Enclosing the natural occupation numbers of LiSe

LiSe has a bond of 2.28 Å, with z pointing from Li to Se. Ĥ is the Coulomb Hamiltonian of 7 electrons (30 more are frozen) in 9 orbitals: 8σ² 9σ² 4π³ of Hartree–Fock (ROHF) in cc-pVTZ, and the 5 virtual combinations with the largest summed exchange integrals with them. Its rounded integrals define a finite-basis problem, not the continuum one. Energies are in mEh, with totals counted from E(ROHF) = −2407.370 Eh. The spin-averaged Fock levels are 8σ −770 (86% on Se), 9σ −320 (93% on Se), 4π −290/−146, 10σ 928, 5π 934/946 and 2δ 984/986. Percentages are uncertified weights of orbitals on atoms and, below, of vectors in excitations i → a of the ROHF determinant (only the largest are listed).

ψ is the lowest of 1512 ²B₂ states (in C₂v), and n₁ ≥ … ≥ n₉ are the eigenvalues of its spin-summed one-electron density matrix. Given sharp floors L under its energy and β under the next level, bound them from the energies E and occupations of trial states φ: configuration interaction truncated by excitation rank. Bounds are rounded outwards. Widths are taken from the printed bounds; other table entries, intermediate steps and diagnostics use unrounded values.

As an exception, sums of occupations come from their rounded bounds. The margin (±) from Weyl's inequality is rounded up.

The second ²B₂ level (80% 4π → 5π), rounded down, is β = 761. A verified Cholesky factorization of Ĥ − β plus a rank-one term proves that only ψ lies below it (this step needs the whole matrix, and is not timed below). A converged Temple bound gives L ≈ −60.2893. By Eckart, the angle between φ and ψ has sin²θ ≤ (E − L)/(β − L). Half of any orbital's occupation is a probability, sin²α, and no measurement separates two states by more than their angle, so α moves by at most θ. By min–max this holds for each n_k.

CISD lies 1.4288 above L, so θ ≤ arcsin √(1.4288/821.289) ≈ 0.04173. Its n₅ = 0.00984 has α = 0.0702, so ψ's lies between 2 sin²(0.0702 − θ) and 2 sin²(0.0702 + θ), in [0.001, 0.025]. Its n₃ = 1.9823 has α = 1.4767, so ψ's lies between 2 sin²(1.4767 − θ) and 2 sin²(1.4767 + θ), in [1.963, 1.995]. Weyl's inequality with the trace distance gives only n₅ = 0.0098 ± 0.0835, which does not even prove it positive. The last column divides by the uncertified true n₅ = 0.0105.
φ | dimension | ms to find φ | E − L | θ ≤ | true θ (uncertified) | n₃ of φ | of ψ | n₅ of φ | of ψ | width/n₅
ROHF | 1 | <0.1 | 60.3 | 0.275 | 0.17 | 2 | [1.853, 2] | 0 | [0, 0.147] | 14
CIS | 12 | 0.1 | 53.5 | 0.259 | 0.16 | 1.9954 | [1.818, 2] | 0.0046 | [0, 0.182] | 17
CISD | 105 | 0.7 | 1.43 | 0.0418 | 0.020 | 1.9823 | [1.963, 1.995] | 0.0098 | [0.001, 0.025] | 2.3
CISDT | 447 | 11 | 0.632 | 0.0278 | 0.013 | 1.9818 | [1.969, 1.991] | 0.0101 | [0.003, 0.020] | 1.6
CISDTQ | 1002 | 92 | 0.00923 | 0.00336 | 0.0013 | 1.9811 | [1.9798, 1.9824] | 0.0105 | [0.0095, 0.0115] | 0.19
CISDTQ5 | 1389 | 230 | 0.000826 | 0.00101 | 0.00035 | 1.9811 | [1.98072, 1.98150] | 0.0105 | [0.01017, 0.01076] | 0.056

With CISDTQ5's θ ≤ 0.00101:
occupation | φ's natural orbital | in φ | α | in ψ
n₁ | 95% 8σ | 1.9880 | 1.4933 | [1.98769, 1.98832]
n₂ | 100% 4π | 1.9817 | 1.4750 | [1.98133, 1.98210]
n₃ | 95% 9σ | 1.9811 | 1.4735 | [1.98072, 1.98150]
n₄ | 100% 4π | 0.9996 | 0.7852 | [0.9976, 1.0017]
n₅ | 100% 10σ | 0.0105 | 0.0724 | [0.01017, 0.01076]
n₆ | 100% 5π | 0.0104 | 0.0723 | [0.01015, 0.01074]
n₇ | 100% 5π | 0.0098 | 0.0702 | [0.00954, 0.01011]
n₈ | 100% 2δ | 0.0095 | 0.0689 | [0.00921, 0.00977]
n₉ | 100% 2δ | 0.0093 | 0.0683 | [0.00903, 0.00959]

The weak occupations, from n₅ on, add up to [0.0481, 0.0510], while 7 less the others gives [0.0463, 0.0527]. Between 0.02 and 1.98, a common rule for choosing active orbitals, lies n₄, and provably no others. Lowering L by 0.1 would widen n₅ to [0.0075, 0.0140], by 1 to [0.002, 0.023] and by 10 to [0, 0.066].

Varying Li–Se, with new orbitals, CISDTQ5 gives:
Li–Se | E − L | β − L | θ ≤ | n₃ of φ | of ψ | n₅ of φ | of ψ
2.00 Å | 0.000859 | 826 | 0.00102 | 1.9809 (9σ) | [1.98047, 1.98127] | 0.0107 (5π) | [0.01043, 0.01103]
2.28 Å | 0.000826 | 821 | 0.00101 | 1.9811 (9σ) | [1.98072, 1.98150] | 0.0105 (10σ) | [0.01017, 0.01076]
2.70 Å | 0.000773 | 818 | 0.000972 | 1.9815 (9σ) | [1.98110, 1.98185] | 0.0107 (10σ) | [0.01037, 0.01095]
3.10 Å | 0.000733 | 816 | 0.000948 | 1.9818 (4π) | [1.98144, 1.98217] | 0.0105 (10σ) | [0.01026, 0.01082]
3.60 Å | 0.000699 | 822 | 0.000923 | 1.9819 (4π) | [1.98153, 1.98224] | 0.0102 (10σ) | [0.00992, 0.01045]